Sturmian bounds for LiH₇⁹⁺ as a centred heptagon

Nucleus 1 (charge 3) is at (0,0,0); nuclei 2–8 (charge 1) are at height z = 0, 2.5 from the z axis, at azimuths 0°, 360/7°, …, 2160/7°. They are held fixed. An electron in ℝ³, at distances r₁, …, r₈ from them, has H = −½Δ − 3/r₁ − 1/r₂ − … − 1/r₈ in atomic units. We enclose its ground energy E.

Bounds are rounded outwards (lower ones down, upper ones up), and the ratios Mv/v up for E's lower bound and down for its upper one. Gaps and percentages of −E come from the printed bounds.

The point group D₇h makes the sites within {2–8} equivalent. The table gives the distances Rᵢⱼ, the potential of the other charges Zⱼ, and ⟨H⟩ (rounded up) in each nucleus's own 1s orbital. Distances, overlaps and matrices are shown rounded, but used unrounded.
site | to 1 | to 2 | to 3 | to 4 | to 5 | to 6 | to 7 | to 8 | Σ Zⱼ/Rᵢⱼ | 1s energy
1 | 0 | 2.5 | 2.5 | 2.5 | 2.5 | 2.5 | 2.5 | 2.5 | 2.80 | −7.29
2 | 2.5 | 0 | 2.17 | 3.91 | 4.87 | 4.87 | 3.91 | 2.17 | 3.04 | −3.47
Site 1 gives E ≤ −7.29, and merging all 10 units of charge gives E ≥ −50.

In the inner product of −½Δ + k²/2, k/rᵢ = Σₙ Pᵢₙ/n, where Pᵢₙ projects on the n² Sturmians of shell n about site i (hydrogen orbitals, all with exponent k). So H ≥ −k²/2 exactly when K = Σ ZᵢPᵢₙ/n is at most k (Birman–Schwinger). Past shell N, replacing 1/n by 1/(N+1) raises K and gives a lower bound on E, while replacing it by 0 gives an upper bound. As Σₙ Pᵢₙ = 1, either leaves a finite matrix.

For N = 1, K ≤ 5 + ½Σ ZᵢPᵢ₁, and that sum's nonzero eigenvalues are those of Mᵢⱼ = S(Rᵢⱼ)Zⱼ, with the overlap S(R) = (1+kR)e^(−kR). For a positive v, the top one lies between the least and greatest (Mv)ᵢ/vᵢ (Collatz–Wielandt). At k = 6.6, S(2.17) = 9.3×10⁻⁶ and the rest are under 0.0005. With v = 1 the greatest ratio is 3.001. So K ≤ 5 + 3.001/2 ≤ 6.6, and E ≥ −21.78.
For the upper bound, K ≥ Σ ZᵢPᵢ₁. At k = 2.95, S(2.17) = 0.012, S(2.5) = 0.0052 and the rest are under 0.0005. With v = 1 on {1} alone the least ratio is 3.000. So K reaches 3.000 ≥ 2.95, and E ≤ −4.35125.

For N = 2, K ≤ 10/3 + Σ Zᵢ(2Pᵢ₁/3 + Pᵢ₂/6). The ground state is positive, hence symmetric, which leaves 5 functions: the 1s, the 2s and the 2p that points away from the centroid, each summed over equivalent sites and divided by the root of their number. With w = kR, overlaps along a bond are e^(−w) times −2w²/3 (1s, 2s), 1+w−2w²/3+w³/3 (2s, 2s), 2w(1+w)/3 (1s, facing 2p), w(1+w−w²)/3 (2s, facing 2p), 1+w−w³/3 (parallel 2pσ) and 1+w+w²/3 (2pπ). At k = 5.4, let G be the Gram matrix, and d be 5.4 − 10/3 divided by 2Zᵢ/3 or Zᵢ/6. Then G ≤ diag(d) proves K ≤ k.
G | 1s on 1 | 2s on 1 | 1s on 2–8 | 2s on 2–8 | 2p on 2–8 | d
1s on 1 | 1.000 | 0.000 | 5×10⁻⁵ | −0.0004 | −0.0005 | 31/30
2s on 1 | 0.000 | 1.000 | −0.0004 | 0.003 | 0.003 | 62/15
1s on 2–8 | 5×10⁻⁵ | −0.0004 | 1.000 | −0.001 | −0.001 | 3.1
2s on 2–8 | −0.0004 | 0.003 | −0.001 | 1.007 | 0.003 | 12.4
2p on 2–8 | −0.0005 | 0.003 | −0.001 | 0.003 | 1.002 | 12.4
diag(d) − G has the positive pivots 0.0333, 3.13, 2.10, 11.4 and 11.4, so E ≥ −14.58.

More shells, with k tuned, give these bounds in interval arithmetic. Only functions invariant under D₇h are needed, as the ground state is positive.
N | functions | tail 10/(N+1) | lower | upper | gap/(−E) | time
1 | 2 | 5 | −21.2 | −4.5 | 230% | 20 ms
2 | 5 | 10/3 | −14.3 | −4.5 | 135% | 20 ms
3 | 11 | 5/2 | −11.3 | −4.6 | 92% | 20 ms
4 | 19 | 2 | −9.69 | −5.04 | 64% | 20 ms
6 | 46 | 10/7 | −8.17 | −6.26 | 26% | 30 ms
8 | 91 | 10/9 | −7.69 | −6.81 | 12% | 40 ms
12 | 254 | 10/13 | −7.43 | −7.12 | 4.3% | 0.1 s
16 | 543 | 10/17 | −7.37 | −7.21 | 2.2% | 0.5 s
20 | 996 | 10/21 | −7.335 | −7.251 | 1.2% | 2.1 s
From N = 12 to 20 the gap falls like N^−2.6. At N = 20 the printed upper bound still doesn't beat site 1's single orbital, −7.29. An uncertified Ritz calculation in 353 Gaussians gives −7.300.

A cut only misprices the weight beyond it. Here, uncertified, are the N = 20 trial state's weights ⟨Pᵢₙ⟩ in percent, the Gaussians' ⟨1/rᵢ⟩ = −∂E/∂Zᵢ, and the same derivative of the N = 2 lower bound.
site | n=1 | 2 | 3 | 4 | 5 | 6 | 7 | 8 | n>8 | ⟨1/rᵢ⟩ | at N=2
1 | 93.4 | 6.5 | 0.1 | <0.1 | <0.1 | <0.1 | <0.1 | <0.1 | <0.1 | 3.00 | 5.33
2 | <0.1 | <0.1 | 0.4 | 2.9 | 10.9 | 20.7 | 18.4 | 9.9 | 36.8 | 0.400 | 1.78
So ⟨−½Δ⟩ ≈ −7.300 + 3×3.00 + 7×0.400 ≈ 4.5. Cutting only some sites from 16 shells to 2 drops the lower bound from −7.361 to −14.23 for {2–8} (95% of −E) and −7.361 for {1} (the same to these digits).

Taking one nucleus away, with the others fixed, releases its repulsion less the rise in E:
removed | N | new E | repulsion lost | net energy released
1 | 16 | [−2.6338, −2.6289] | 8.4 | [3.693, 3.783]
2 | 11 | [−7.05, −6.70] | [3.043, 3.044] | [2.40, 2.85]
Losing nucleus 1 provably releases most among these.